Three electrons in a double well, in one dimension

Three electrons (ħ = m = 1) move in the continuum on the whole line, in the potential v(x) = −6 exp(−(x + 1.5)²) − 6 exp(−(x − 1.5)²). They have the softened Coulomb repulsion w(r) = 1/√(r² + 0.25). E is the lowest doublet, and E′ the lowest quartet.

Bounds, including those on v, orbital energies and Onsager's cost, are rounded outwards (lower ones down, upper ones up). Gaps and the percentage recovered come from the printed numbers.

Cutting the line at ±7 with Neumann conditions can only lower E, and v ≥ −0.001 outside. With one, two or three electrons out there, their repulsion dropped and the rest bounded as below, the energy is at least −8.589 − 0.001 = −8.590, −4.480 − 2 × 0.001 = −4.482 or −3 × 0.001 = −0.003. So a lower bound for |x| < 7 holds on the whole line, up to −8.590.

Inside the cuts, orbitals 1 to 5 have energies of at least −4.480, −4.451, −2.028, −1.685, −0.377. Dropping w gives E ≥ −2 × 4.480 − 4.451 = −13.411.

Onsager: w is positive definite, so the three electrons with countercharges 1.2 and 1.2 at −1.5 and 1.5 have energy ≥ 0, self-terms included. In place of their repulsion, v gains 1.2w(|x + 1.5|) + 1.2w(|x − 1.5|), at a cost of ½(3 + 1.2² + 1.2²)w(0) + 1.44w(3) ≤ 6.354. The new levels inside the cuts give E ≥ −2 × 2.141 − 2.095 − 6.354 = −12.731, recovering 32% of w's effect (about 2.14).

A preliminary trial state gives E ≤ −11.26. Bazley's inequality w ≥ P[P(w + c)⁻¹P]⁻¹P − c holds for any projection P and shift c > 0. If P keeps the orbital products with energy under the cutoff −11.26 + 3c, all others stay at or above −11.26, and a finite matrix gives the bound. Projected singly, the pairs in the orbitals (1,1,2), even or odd under exchange, would trade means for harmonic means:
pair | number | ⟨w⟩ | 1/⟨1/(w + 0.1)⟩ − 0.1
(1,1) even | 1 | 0.913 | 0.570
(1,2) odd | 1.5 | 0.916 − 0.570 ≈ 0.346 | 0.333
(1,2) even | 0.5 | 0.916 + 0.570 ≈ 1.486 | 1.355
First order is about −13.411 + 0.913 + 1.5 × 0.346 + 0.5 × 1.486 ≈ −11.236. The cutoff −10.96 keeps three doublets and gives −11.385. The best trial state's main configurations in the first eight orbitals have these uncertified weights.
orbitals | energy | in that matrix's lowest state | in the best trial state
(1,1,2) | −2 × 4.480 − 4.451 = −13.411 | 1.0000 | 0.9912
(1,2,5) | −4.480 − 4.451 − 0.377 = −9.308 | left out | 0.0029
(1,2,3) | −4.480 − 4.451 − 2.028 = −10.959 | left out | 0.0014
(1,1,4) | −2 × 4.480 − 1.685 = −10.645 | left out | 0.0012
(1,3,4) | −4.480 − 2.028 − 1.685 = −8.193 | left out | 0.0010
(2,3,3) | −4.451 − 2 × 2.028 = −8.507 | left out | 0.0007
(2,4,4) | −4.451 − 2 × 1.685 = −7.821 | left out | 0.0004
all others | – | under 0.0005 | 0.0012

Rayleigh–Ritz with walls at ±7 gives upper bounds, and gaps are relative to w's effect, 2.14.
c | cutoff | Neumann states | lower | upper | gap | time
0.1 | −10.96 | 3 | −11.39 | −11.23 | 7.5% | 40 ms
0.5 | −9.76 | 10 | −11.339 | −11.242 | 4.5% | 40 ms
1 | −8.26 | 32 | −11.304 | −11.258 | 2.1% | 40 ms
2 | −5.26 | 112 | −11.281 | −11.268 | 0.61% | 60 ms
3 | −2.26 | 312 | −11.2755 | −11.2707 | 0.22% | 0.095 s
5 | 3.74 | 1216 | −11.2729 | −11.2715 | 0.065% | 0.76 s
At the fixed cutoff −2.26, c = 0.15 gives −11.2877, c = 1.5 gives −11.2783, c = 3 gives −11.2755 and c = 3.3 gives only the omitted states' −2.26 − 3 × 3.3 = −12.16. Altogether −11.2729 ≤ E ≤ −11.2715.

The same method encloses the other state.
state | bound without w (inside the cuts) | main orbitals and weight | lower | upper | minus E
lowest quartet | −10.959 | (1,2,3), 99% | −9.31220 | −9.31195 | [1.95930, 1.96095]

Other repulsions give:
w | E | E′ − E
0.1/√(r² + 0.25) | [−13.19314, −13.19301] | [2.40191, 2.40206]
0.25/√(r² + 0.25) | [−12.86924, −12.86859] | [2.32728, 2.32802]
0.5/√(r² + 0.25) | [−12.3333, −12.3312] | [2.20324, 2.20561]
1.5/√(r² + 0.25) | [−10.2368, −10.2306] | [1.7157, 1.7261]